Random isotopes in a harmonic edge-centred diamond lattice: the zero-point energy

Atoms of mass 1 on the infinite edge-centred diamond lattice (a B site divides each bond of a diamond lattice of A sites) have one displacement x each. An A site (1/3 of all) has 4 neighbours, and a B site has 2 neighbours. A bond costs ½K(x_i − x_j)², with K = 1. Independently, with probability 1/2, each A atom has its mass multiplied by 9.
Bound the quantum ground-state energy per atom, e, with ħ = 1.

Bounds and ranges, including those in percent, are rounded outwards (lower ends down, upper ends up). Gaps and other percentages come from the printed bounds.

Let ξ = 1 or 1/9 be the factor on an A atom's inverse mass, so that ξ_k = ⟨ξᵏ⟩ = 5/9, 41/81, 365/729, 3281/6561. With D the force-constant matrix in mass-weighted coordinates, e = ½ tr √D per atom. This is 0.757788 to 0.757887 if every ξ = 1, and 0.557008 to 0.557064 if every ξ = 1/9. It is jointly concave in the ξ's and, as a trace norm, jointly convex in their square roots. By Jensen's inequality, the uniform crystal with ξ = 5/9 gives e ≤ 0.6788, and that with ξ = 4/9 = ⟨√ξ⟩² gives e ≥ 0.6546. With Φ the force constants, D has the spectrum of D′ = √Φ M⁻¹ √Φ, which is linear in the ξ's. Raising one ξ lowers D′^(−1/2), and with it the slope of e in any other, so e is also concave in the probability. Two pure domains thus give e ≥ 1/2 × 0.757788 + 1/2 × 0.557008 ≥ 0.6573.

At most μ₀ = 1 mode per atom can have ω > 0. The moments μ_k = tr Dᵏ per atom are sums over closed walks on the atoms. Staying has the weight 4/m on A and 2/m on B, and stepping along a bond −K/m. Using one A atom j times brings a factor ξ_j:
μ₁ = 4/3 + (4/3)ξ₁ = 56/27
μ₂ = 8/3 + (8/3)ξ₁ + (16/3)ξ₂ = 1664/243
μ₃ = 16/3 + 8ξ₁ + 16ξ₂ + (64/3)ξ₃ = 62456/2187
μ₄ = 32/3 + (64/3)ξ₁ + (160/3)ξ₂ + (8/3)ξ₁² + (256/3)ξ₃ + (256/3)ξ₄ = 2671688/19683

Now 2e sums ω over the modes, and μ_k sums ω²ᵏ. By Hölder's inequality, e ≤ ½√(μ₀μ₁) ≤ 0.7201 and e ≥ ½√(μ₁³/μ₂) ≥ 0.5707. Polynomials that are nonnegative for ω ≥ 0 and have no odd power beyond ω, summed over the modes, do better:
(ω − 1)²(ω − 2)²(ω² + 6ω + 11) = ω⁶ − 12ω⁴ + 75ω² − 108ω + 44 ≥ 0, so 216e ≤ 44μ₀ + 75μ₁ − 12μ₂ + μ₃, or e ≤ 0.6757.
ω(ω − 1.5)²(ω − 2.5)²(316ω³ + 2528ω² + 7201ω + 7680) = 316ω⁸ − 5597ω⁶ + 36387.25ω⁴ − 129135.9375ω² + 108000ω ≥ 0, so 216000e ≥ 129135.9375μ₁ − 36387.25μ₂ + 5597μ₃ − 316μ₄, or e ≥ 0.6278.

Such polynomials with n double roots need the moments up to μ_2n, and the best roots are Gauss nodes. The moments are exact, from an expansion in the fluctuations of ξ with the listed number of terms.
n | μ_2n/μ_(2n−1) | terms | e ≥ | e ≤ | gap/upper bound | seconds from n − 1 to n
2 | 4.75 | 23 | 0.633 | 0.675 | 6.2% | 0.002
3 | 5.22 | 79 | 0.6438 | 0.6614 | 2.7% | 0.002
4 | 5.33 | 176 | 0.6507 | 0.6597 | 1.4% | 0.003
5 | 5.37 | 536 | 0.6535 | 0.6585 | 0.76% | 0.003
6 | 5.41 | 1154 | 0.65526 | 0.65816 | 0.44% | 0.005
8 | 5.46 | 6926 | 0.65661 | 0.65787 | 0.19% | 0.02
10 | 5.50 | 40472 | 0.65717 | 0.65777 | 0.091% | 0.1
12 | 5.53 | 233252 | 0.65741 | 0.65772 | 0.047% | 1
14 | 5.56 | 1324812 | 0.657529 | 0.657702 | 0.026% | 7
15 | 5.57 | 3615156 | 0.657552 | 0.657697 | 0.022% | 18
In all, 0.657552 ≤ e ≤ 0.657697.

The random mixture lies 0.01% to 0.05% above two pure domains, so zero-point motion strictly favours demixing. At other probabilities, with n = 14 or the domains for the lower bound:
probability | μ₁ | μ₂ | e ≥ | e ≤ | excess over domains
0.1 | 344/135 | 9.9029 | 0.737792 | 0.737884 | at most 0.024%
0.25 | 64/27 | 2128/243 | 0.707718 | 0.707850 | 0.005% to 0.037%
0.75 | 16/9 | 400/81 | 0.607244 | 0.607449 | at most 0.041%
0.9 | 1.6 | 512/135 | 0.577086 (domains) | 0.577243 | at most 0.028%